A Peierls distortion of the spinless t–V model on the chain of corner-sharing tetrahedra at n = 1/3

Spinless fermions move on an infinite one-dimensional lattice with sites A, B and C in each cell. Each cell's bonds, with the far end's cell offset in brackets, are of three types:
  α: A–B, A–C, B–A(1), C–A(1)
  β: B–C
  γ: A–A(1)
Coordination numbers are 6 for A, and 3 for B and C.

  H = Σ_bonds [−t T_ij + V n_i n_j],

with T_ij = c†_i c_j + h.c. and n_i = c†_i c_i. Here t = 1 and V = 0.5. There are n = 1/3 fermions per site, or 1 per cell, and e is the ground-state energy per site. A static distortion multiplies t by 1 + u on A–B and A–C, and by 1 − u on B–A(1) and C–A(1), at an elastic cost Ku² per site, with |u| ≤ 1. For which K does the minimum of Φ = e(u) + Ku² provably lie at u ≠ 0, and where?

Bounds on e, Φ and |u| are rounded outwards (lower ones down, upper ones up), and the limits on K down. Gaps come from the printed numbers.

Lower bounds come from Anderson's argument. In a symmetry-averaged state equivalent terms have equal means, so one cell of H − μ Σ n_i has the same mean as any cluster operator h with the same total coefficient for each type of term. That mean is at least the lowest level of h over all particle numbers. The equivalent sites are B ~ C. At u ≠ 0 only the symmetries that keep the distortion count, so some types split. The coefficients are optimized on the sites A0 B0 C0 A1 B1 C1, and then on A0 B0 C0 A1 B1 C1 A2 B2 C2 A3 B3 C3 A4, in 4 s a point. Sites are named by position, so B1 is site B of cell 1. Upper bounds are from matrix-product states of bond dimension up to 31. The gap between the two is given relative to the energy 0.9291 that the undistorted trial state gains over uncorrelated sites, filled at random. At u = 0 these have energy 0.1111.

At u = 0, with sites numbered from 1 as listed, the coefficients on six sites, at μ = 0.29, round to
  h = −0.98(T_12 + T_13)/2 − 2(T_24 + T_34)/2 − 1.02(T_45 + T_46)/2 − T_23 − T_14 + 0.04(n_1 n_2 + n_1 n_3)/2 + (n_2 n_4 + n_3 n_4)/2 + 0.96(n_4 n_5 + n_4 n_6)/2 + 0.25 n_2 n_3 + 0.25 n_5 n_6 + 0.5 n_1 n_4 − 0.56 n_1 + 0.27 n_4 − 0.58(n_2 + n_3)/2.
With 0, 1, 2, … fermions the lowest levels are about 0.00, −2.76, −2.835, −2.825, −2.49, −1.44, 2.13. The proved minimum gives e ≥ [−2.8348 + 0.29]/3 ≥ −0.8483.

At u = 0.5, the coefficients on six sites, at μ = 0, round to
  h = −1.47(T_12 + T_13)/2 − 1.53(T_45 + T_46)/2 − 1.07 T_23 + 0.07 T_56 − T_14 − (T_24 + T_34)/2 + 0.24(n_1 n_2 + n_1 n_3)/2 + 0.76(n_4 n_5 + n_4 n_6)/2 + 0.25 n_2 n_3 + 0.25 n_5 n_6 + 0.5 n_1 n_4 + (n_2 n_4 + n_3 n_4)/2 − 0.48 n_1 + 0.48 n_4 − 0.29(n_2 + n_3)/2 + 0.29(n_5 + n_6)/2.
The levels are about 0.00, −2.49, −2.795, −2.44, −1.92, −0.53, 3.00. The proved minimum gives e ≥ −2.7948/3 = −0.9316.

The table's other lower bounds, including all those on 13 sites, come from separate certificates that are not shown. Unless stated otherwise, what follows uses the better lower bound in each row.
u | lower bound, 6 sites | lower bound, 13 sites | upper bound | gap
0 | −0.8483 | −0.8190 | −0.8180 | 0.11%
0.1 | −0.8521 | −0.8226 | – | –
0.2 | −0.8632 | −0.8330 | −0.8320 | 0.11%
0.3 | −0.8808 | −0.8496 | −0.8489 | 0.075%
0.4 | −0.9039 | −0.8719 | −0.8713 | 0.065%
0.5 | −0.9316 | −0.8991 | −0.8986 | 0.054%
0.6 | −0.9629 | −0.9303 | −0.9299 | 0.043%
0.8 | −1.0334 | −1.0023 | −1.0021 | 0.022%
1 | −1.1110 | −1.0841 | – | –

The lattice distorts if some trial state has Φ below the lower bound at u = 0:
  u = 0.2: (−0.8190 + 0.8320)/0.2² proves it for K < 0.325
  u = 0.3: (−0.8190 + 0.8489)/0.3² proves it for K < 0.332
  u = 0.4: (−0.8190 + 0.8713)/0.4² proves it for K < 0.326
  u = 0.5: (−0.8190 + 0.8986)/0.5² proves it for K < 0.318
  u = 0.6: (−0.8190 + 0.9299)/0.6² proves it for K < 0.308
  u = 0.8: (−0.8190 + 1.0021)/0.8² proves it for K < 0.286
So u ≠ 0 for every K < 0.332. The bound from six sites would reach K < 0.240. If the trial energy at u = 0 were exact, the limit would be 0.350.

A symmetry reverses u, and e is concave in u since H is linear in it. So between grid points e lies above the chords of the lower bounds. At K = 0.27 the best trial state has Φ ≤ −0.9299 + 0.27 × 0.6² ≤ −0.8327.
range of u | slope of the chord | Φ is at least | verdict
0 to 0.1 | −0.036 | −0.8202 | excluded
0.1 to 0.2 | −0.104 | −0.8223 | excluded
0.2 to 0.3 | −0.166 | −0.8253 | excluded
0.3 to 0.4 | −0.223 | −0.8287 | excluded
0.4 to 0.5 | −0.272 | −0.8316 | excluded
0.5 to 0.6 | −0.312 | −0.8333 | possible
0.6 to 0.8 | −0.36 | −0.8343 | possible
0.8 to 1 | −0.409 | −0.8295 | excluded
Solving for the crossings, and rounding outwards, leaves 0.53 ≤ |u| ≤ 0.75.

At K = 0.18, u = 0.8 gives Φ ≤ −0.8869, which leaves 0.79 ≤ |u| ≤ 1. At K = 0.5, u = 0 gives Φ ≤ −0.8180, which leaves |u| ≤ 0.1. At K = 2, u = 0 gives Φ ≤ −0.8180, which leaves |u| ≤ 0.04.